Weighted cluster bounds for the Hubbard model of polypyrrole

An infinite chain of C4H3N units is modelled by one π orbital on each of the sites A, B, C, D (carbon); E (NH). Each cell's bonds, with the far end's cell offset in brackets, are of four types:
  α: A–B, C–D, with t = 2.6
  β: B–C, with t = 2.2
  γ: D–A(1), with t = 2.2
  δ: A–E, D–E, with t = 2.1
Coordination numbers are 3 for A and D, and 2 for B, C and E.

  H = −Σ_bonds t T_ij + Σ_sites [(U/2) q_i² + ε q_i],

with T_ij = Σ_σ (c†_iσ c_jσ + h.c.) and q_i = n_i − Z_i. Here U = 8; ε = 0, Z = 1 on A, B, C and D; ε = −1, Z = 2 on E. Energies are in eV. There are n = 7/5 electrons per site, or 7 per cell (the neutral chain has 6 per cell, so it is doped), and e is the ground-state energy per site. How well do clusters of 2 to 7 sites, and stars, bound e from below?

Bounds are rounded outwards (lower ones down, upper ones up), and levels are rounded down unless marked “about”; a tiny safety margin can shift even round values. Unless stated otherwise, gaps and percentages come from the printed numbers.

Single bonds. Sharing each site's terms equally among its bonds writes H − μ Σ q_i, with μ = 6.4, as a sum of two-site operators h.
  α, 2 per cell (1 = A, 2 = B): h = −2.6 T_12 + (4/3) q_1² + 2 q_2² − (32/15) q_1 − 3.2 q_2. With N = 0 to 4 electrons the lowest levels are 26/3, 13/3 − (13/15)√10 ≥ 1.5926, −3.8495, −1 − 0.2√170 ≥ −3.6077 and −2.
  β, 1 per cell (1 = B, 2 = C): h = −2.2 T_12 + 2(q_1² + q_2²) − 3.2(q_1 + q_2). The levels are 10.4, 3, 2 − 0.4√146 ≥ −2.8333, −3.4 and −2.4.
  γ, 1 per cell (1 = D, 2 = A): h = −2.2 T_12 + (4/3)(q_1² + q_2²) − (32/15)(q_1 + q_2). The levels are 104/15, 19/15, 4/3 − (2/15)√1189 ≥ −3.2643, −3 and −1.6.
  δ, 2 per cell (1 = A, 2 = E): h = −2.1 T_12 + (4/3) q_1² + 2 q_2² − (32/15) q_1 − 3.7 q_2. The levels are 283/15, 8.5251, 1.1820, 2.45 − 0.35√85 ≥ −0.7769 and −0.8.
A cell has ⟨Σ q_i⟩ = 1, so e ≥ [2 × (−3.8495) − 3.4 − 3.2643 + 2 × (−0.8) + 6.4]/5 ≥ −1.9127.

Stars. Give each site its own terms, with μ = 3, and half of each of its bonds. Its neighbours then enter through a single orbital 2, with hopping ½√(Σt²).
  A and D: Σt² = 2.6² + 2.2² + 2.1², so h = −√4.0025 T_12 + 4 q_1² − 3 q_1, with lowest levels 7, −0.5315, −2.8759, 0.5 − 0.45√21 ≥ −1.5622 and 1 for N = 0 to 4.
  B and C: Σt² = 2.6² + 2.2², so h = −√2.9 T_12 + 4 q_1² − 3 q_1, with lowest levels 7, 3.5 − 0.1√1515 ≥ −0.3924, −2.3511, 0.5 − 0.3√35 ≥ −1.2749 and 1 for N = 0 to 4.
  E: Σt² = 2 × 2.1², so h = −√2.205 T_12 + 4 q_1² − 4 q_1, with lowest levels 24, 7.8633, −0.5283, −0.2668 and 0 for N = 0 to 4.
So e ≥ [2 × (−2.8759) + 2 × (−2.3511) − 0.5283 + 3]/5 ≥ −1.5965.

Upper bounds come from trial states. Uncorrelated sites, filled at random so as to minimize just the on-site terms, have energy 0.8. A Hartree–Fock state in a doubled cell (local spins up to 0.23, hardly any net spin) gives e ≤ −0.7476. Matrix-product states of bond dimension 16, 40 and 100 give e ≤ −0.9485, −0.9611 and −0.9636. A gap is the distance from a lower bound to −0.9636, relative to the energy 0.8 + 0.9636 = 1.7636 gained over the uncorrelated sites.

Anderson's clusters. Averaging a ground state over the lattice's symmetries keeps its energy and gives equivalent terms equal means. The equivalent sites are A ~ D and B ~ C. So if a cluster operator h has the same total coefficient, for each type of term, as one cell of H − μ Σ q_i, then 5e − μ = ⟨h⟩, which is at least the lowest level λ of h over all sectors of particle number and Sᶻ. Each bound has its own best μ, and a cluster's means refer to a mixture of the lowest states of h with the right density. Several clusters (I, II, …) may share h, and then their λ add. In equal sharing, each of them counts once for every symmetric copy that it has per cell. The table gives the lower bound on e when each total is shared equally, and when the shares are optimized. Sites are named by position, so B1 is site B of cell 1.
row | sites | shape | bonds | largest sector | equal weights | optimized | gap | seconds
(a) | A0 B0 C0; D0 E0 A1; C0 D0 A1 | path; path; path | 1α 1β; 1γ 1δ; 1α 1γ | 9 | −1.7575 | −1.5038 | 31% | 0.5
(b) | A0 B0 C0; D0 E0 A1; A0 D0 E0 | path; path; path | 1α 1β; 1γ 1δ; 2δ | 9 | −1.8745 | −1.5972 | 36% | 0.3
(c) | C0 D0 E0 A1; A0 B0 C0 D0; A0 B0 D0 E0 | star; path; path | 1α 1γ 1δ; 2α 1β; 1α 2δ | 36 | −1.5852 | −1.3000 | 19% | 0.7
(d) | B0 C0 D0 E0 A1; A0 B0 C0 D0 E0 | tree; 5-ring | 1α 1β 1γ 1δ; 2α 1β 2δ | 100 | −1.3240 | −1.1576 | 11% | 1
(e) | A0 B0 C0 D0 E0 A1 | 5-ring, one dangling site | 2α 1β 1γ 2δ | 400 | −1.2075 | −1.1229 | 9.0% | 0.8
(f) | A0 B0 C0 D0 E0 A1 B1 | 5-ring, two dangling sites | 3α 1β 1γ 2δ | 1225 | −1.1318 | −1.0541 | 5.1% | 2
(g) | D0 A1 B1 C1 D1 E1 A2 | 5-ring, two dangling sites | 2α 1β 2γ 2δ | 1225 | −1.1705 | −1.0714 | 6.1% | 1
Optimized, (e) with 6 sites beats every equal-weight row.

Number the sites as listed, from 1. Row (a) has bonds α 12, β 23 in I, γ 13, δ 12 in II and α 12, γ 23 in III. Its optimized weights, at μ = 3.29, round to
  h on I = −1.99 T_12 − 2.2 T_23 + 1.36 q_1² + 4.01 q_2² + 1.44 q_3² − 0.3 q_1 − 3.86 q_2 − 0.76 q_3.
  h on II = −4.2 T_12 − 0.16 q_1² + 4 q_2² − 4.29 q_2 − 1.97 q_1.
  h on III = −3.21 T_12 − 2.2 T_23 + 5.34 q_2² + 1.46 q_3² + 2.55 q_1² − 4.16 q_2 − 0.15 q_3 − 1.96 q_1.
With 0, 1, 2, … electrons the lowest levels are about 11.73, 2.63, −2.40, −3.893, −3.894, −1.61, 1.89 on I; 26.39, 8.97, −2.121, −2.128, −2.130, −2.130, −2.130 on II; 15.62, 4.15, −2.94, −4.786, −4.787, −1.83, 3.08 on III. The proved minima give e ≥ [−3.8942 − 2.1301 − 4.7871 + 3.29]/5 ≥ −1.5043. A separate certificate, not shown, has less rounded coefficients, and its own minima over all particle numbers give −1.5038.

Row (d) has bonds α 23, β 12, γ 35, δ 34 in I and α 12 34, β 23, δ 15 45 in II. Its optimized weights, at μ = 4.34, round to
  h on I = −3.7 T_23 − 1.57 T_12 − 2.2 T_35 − 0.54 T_34 + 5.84 q_3² + 1.26 q_5² + 0.07 q_1² + 5.25 q_2² + 2.85 q_4² + 2.53 q_4 − 5.36 q_3 − 1.27 q_5 − 0.61 q_1 − 4.9 q_2.
  h on II = −1.5(T_12 + T_34)/2 − 0.63 T_23 − 3.66(T_15 + T_45)/2 + 0.9(q_1² + q_4²)/2 + 2.68(q_2² + q_3²)/2 + 1.15 q_5² − 7.87 q_5 − 2.05(q_1 + q_4)/2 − 3.17(q_2 + q_3)/2.
The levels are about 30.90, 16.17, 5.03, −0.98, −4.25, −6.40, −6.89, −7.069, −7.068, −4.60, 0.28 on I; 29.14, 17.18, 7.20, 3.48, 0.43, −1.40, −3.060, −3.059, −2.96, −2.44, −1.64 on II. The proved minima give e ≥ [−7.0689 − 3.0603 + 4.34]/5 ≥ −1.1579. A separate certificate with less rounded coefficients gives −1.1576.

Row (e) has bonds α 12 34, β 23, γ 46, δ 15 45. Its optimized weights, at μ = 4.35, round to
  h = −0.98 T_12 − 4.22 T_34 − 2.2 T_23 − 2.2 T_46 − 1.79 T_15 − 2.41 T_45 + 0.76 q_1² + 5.95 q_4² + 1.29 q_6² + 2.44 q_2² + 5.56 q_3² + 4 q_5² − 5.35 q_5 − 1.5 q_1 − 6.04 q_4 − 1.16 q_6 − 2.95 q_2 − 5.75 q_3.
The levels are about 60.10, 41.16, 24.56, 12.50, 3.07, −2.73, −6.69, −8.77, −9.964, −9.965, −9.36, −6.59, −1.40. The proved minimum gives e ≥ [−9.9650 + 4.35]/5 = −1.1230. A separate certificate with less rounded coefficients gives −1.1229.

Row (f) has bonds α 12 34 67, β 23, γ 46, δ 15 45. In its certificate, at μ = 3.99, h is the sum over rows of the coefficient times the average of the operators.
operators | equal share | mean at equal shares (uncertified) | optimized coefficient, rounded
T_ij on α bonds, total −5.2:
  T_12 | 1/3 | 1.21 | −1.04
  T_34 | 1/3 | 0.87 | −3.05
  T_67 | 1/3 | 1.08 | −1.11
T_ij on δ bonds, total −4.2:
  T_15 | 1/2 | 0.36 | −1.87
  T_45 | 1/2 | 0.36 | −2.33
q_i² on A and D, total 8:
  q_1² | 1/3 | 0.36 | 0.76
  q_4² | 1/3 | 0.40 | 4.67
  q_6² | 1/3 | 0.41 | 2.57
q_i² on B and C, total 8:
  q_2² | 1/3 | 0.38 | 2.73
  q_3² | 1/3 | 0.41 | 4.52
  q_7² | 1/3 | 0.44 | 0.75
q_i on A and D, total −7.98:
  q_1 | 1/3 | 0.28 | −1.13
  q_4 | 1/3 | 0.22 | −4.62
  q_6 | 1/3 | 0.25 | −2.23
q_i on B and C, total −7.98:
  q_2 | 1/3 | 0.19 | −2.83
  q_3 | 1/3 | 0.27 | −4.5
  q_7 | 1/3 | 0.40 | −0.65
The terms that leave no choice add −2.2 T_23 − 2.2 T_46 + 4 q_5² − 4.99 q_5.
The levels are about 57.94, 39.97, 26.02, 15.70, 7.15, 0.99, −4.28, −6.68, −8.74, −9.259, −9.261, −8.55, −7.32, −4.43, 0.04. The proved minimum gives e ≥ [−9.2612 + 3.99]/5 ≥ −1.0543. A separate certificate with less rounded coefficients gives −1.0541. Equal weights let ⟨T_12⟩ exceed ⟨T_34⟩ by 0.34, and the optimum brings both to about 1.10.

Reweighting (f) gains 0.0777, or 46% of its gap at equal weights. By the unrounded bounds of separate runs, reweighting only T_ij gives 21% of that gain, only q_i gives 18% and only q_i² gives 4%. Reweighting all but T_ij gives 45%, all but q_i gives 26% and all but q_i² gives 40%.

The gap 0.0905 of (f) splits among the terms of H by the difference of their uncertified means:
term | coefficient per site | mean in the bound | in the best trial state | part of the gap
T_ij on α bonds | −1.04 | 1.0997 | 1.0923 | 0.008
T_ij on β bonds | −0.44 | 1.1083 | 1.0228 | 0.038
T_ij on γ bonds | −0.44 | 1.0727 | 0.9762 | 0.042
T_ij on δ bonds | −0.84 | 0.3359 | 0.3119 | 0.020
q_i² on A and D | 1.6 | 0.3929 | 0.3871 | −0.009
q_i² on B and C | 1.6 | 0.3961 | 0.3954 | −0.001
q_i² on E | 0.8 | 0.0694 | 0.0620 | −0.006
q_i on E | −0.2 | −0.0685 | −0.0612 | −0.001

Result: −1.0541 ≤ e ≤ −0.9636 eV, a gap of 5.1%. The lower bound comes from the separate certificate for row (f). The best mean-field energy found, −0.7476, is too high by 0.2160 to 0.3065.